Lowest level of a polyomino of 18 squares with free and hard walls

· · · · · A · ·
B · · · C D E F
G H I J K L M ·
· · N O P Q R ·

In the union of these 18 unit squares, a particle has the energy ∫|∇ψ|² + ∮αψ², so that ∂ψ/∂n + αψ = 0 on the boundary. Here α = ∞ (hard, ψ = 0) along the bottom of GH, the top of HIJ and the right of F; and α = 0 (free, or Neumann) on every other wall. Bound the lowest eigenvalue λ, in the continuum. Then bound the probabilities of some well-occupied squares.

Bounds, including those on probabilities, are rounded outwards (lower ones down, upper ones up). Gaps and the probabilities' ranges come from the printed bounds.

Along a straight run of squares, the energy per unit probability is at least the lowest level of an interval with the same length and end coefficients.

direction | runs | length | α at the ends | level ≥
along x | A, B | 1 | 0, 0 | 0
along x | CDEF | 4 | 0, ∞ | 0.154
along x | GHIJKLM | 7 | 0, 0 | 0
along x | NOPQR | 5 | 0, 0 | 0
along y | ADLQ | 4 | 0, 0 | 0
along y | BG, IN, JO | 2 | 0, ∞ | 0.616
along y | CKP, EMR | 3 | 0, 0 | 0
along y | F | 1 | 0, 0 | 0
along y | H | 1 | ∞, ∞ | 9.869

No square's two runs are cheaper than A's, so slicing gives only λ ≥ 0.

From above, try a piecewise bilinear ψ with these corner values:

 ·  ·  ·  ·  · 17 17  ·  ·
 0  0  ·  · 11 14 16 10  0
 0  0  0  0  0 13 16 13  0
 0  0  0  4  8 14 18 19  ·
 ·  ·  3  5 10 15 19 20  ·

Summed over A to R, ∫|∇ψ|² = (34 + 0 + 700 + 40 + 144 + 816 + 0 + 0 + 64 + 256 + 712 + 88 + 118 + 82 + 136 + 196 + 102 + 12)/6 = 1750/3 and ∫ψ² = (9232 + 0 + 3574 + 7852 + 6876 + 1596 + 0 + 0 + 64 + 448 + 3100 + 8416 + 9856 + 364 + 1708 + 5068 + 9852 + 13002)/36 = 20252/9. So λ ≤ 2625/10126 ≤ 0.2593.

Hersch's method gives each shared edge its own number p, and adds p∫ψ² over that edge to the energy on one side and −p∫ψ² on the other, which changes nothing in total. Each square then separates into intervals with these Robin coefficients at their ends (α at walls), and λ is at least the lowest square's level. The table gives each interval's two coefficients and its ground state, with rounded constants and coordinates measured within the square, and adds up the exact levels, each rounded down.

square | x ends: ground state | y ends: ground state | level ≥
A | (0, 0): 1 | (0.16, 0): cos(0.390(1−y)) | 0.151
B | (0, 0): 1 | (0.16, 0): cos(0.390(1−y)) | 0.151
C | (0, −0.14): cosh(0.383x) | (0.34, 0): cos(0.552(1−y)) | −0.147 + 0.304 = 0.157
D | (0.14, 0.19): cos(0.566x − 0.24) | (0, −0.16): cosh(0.411y) | 0.320 − 0.169 = 0.151
E | (−0.19, 0.94): cos(0.674x + 0.27) | (−0.27, 0): cosh(0.544(1−y)) | 0.454 − 0.297 = 0.157
F | (−0.94, ∞): sin(0.422(1−x)) | (0, 0): 1 | 0.177
G | (0, −1.25): cosh(1.41x) | (∞, −0.16): sin(1.46y) | −1.985 + 2.136 = 0.151
H | (1.25, −3.11): cosh(3.12x + 0.43) | (∞, ∞): sin(πy) | −9.705 + 9.869 = 0.164
I | (3.11, −0.51): sin(0.731x + 0.23) | (−1.12, ∞): sinh(0.607(1−y)) | 0.533 − 0.369 = 0.164
J | (0.51, −1.24): cosh(1.32x + 0.41) | (−0.27, ∞): sin(1.38(1−y)) | −1.745 + 1.896 = 0.151
K | (1.24, −0.17): sin(0.791x + 0.57) | (−0.1, −0.34): cosh(0.688y − 0.15) | 0.626 − 0.474 = 0.152
L | (0.17, 0.01): cos(0.414x − 0.39) | (−0.02, 0): cosh(0.142(1−y)) | 0.171 − 0.021 = 0.150
M | (−0.01, 0): cosh(0.100(1−x)) | (−0.07, 0.27): cos(0.412y + 0.17) | −0.011 + 0.169 = 0.158
N | (0, −0.53): cosh(0.799x) | (0, 1.12): cos(0.896y) | −0.639 + 0.802 = 0.163
O | (0.53, −0.41): sinh(0.306x + 0.66) | (0, 0.27): cos(0.497y) | −0.094 + 0.247 = 0.153
P | (0.41, −0.25): sin(0.234x + 0.52) | (0, 0.1): cos(0.311y) | 0.054 + 0.096 = 0.150
Q | (0.25, −0.09): cos(0.361x − 0.61) | (0, 0.02): cos(0.141y) | 0.130 + 0.019 = 0.149
R | (0.09, 0): cos(0.296(1−x)) | (0, 0.07): cos(0.262y) | 0.087 + 0.068 = 0.155

Hence λ ≥ 0.149, set by Q. Subdividing tightens this. Each row below uses the optimal p on its grid for the lower bound, and Rayleigh–Ritz with piecewise biquadratic functions for the upper one. Graded parts grow as 1:3:5:… from both ends.

parts per side | numbers p | functions | lower | upper | gap/upper | time
1 | 23 | 84 | 0.154 | 0.219 | 30% | 8 ms
2 equal | 118 | 314 | 0.168 | 0.210 | 20% | 20 ms
4 graded | 524 | 1206 | 0.183 | 0.202 | 9.4% | 60 ms
8 graded | 2200 | 4718 | 0.1906 | 0.1985 | 4.0% | 0.2 s
16 graded | 9008 | 18654 | 0.1939 | 0.1973 | 1.7% | 1.1 s

Add a potential ±v where the ground state has probability P. As a trial state it gives λ(±v) ≤ λ ± vP, so with λ ≤ 0.1973, Hersch's lower bounds on λ(+v) and λ(−v) confine P.

place | v | λ(+v) ≥ | λ(−v) ≥ | proved range of P | best trial state
R | 0.2 | 0.2170 | 0.1633 | 9.8% to 17.0% | 13.5%
A | 0.2 | 0.2150 | 0.1611 | 8.8% to 18.1% | 13.2%
M | 0.5 | 0.2409 | 0.1316 | 8.7% to 13.2% | 10.9%
Q | 0.5 | 0.2395 | 0.1300 | 8.4% to 13.5% | 10.9%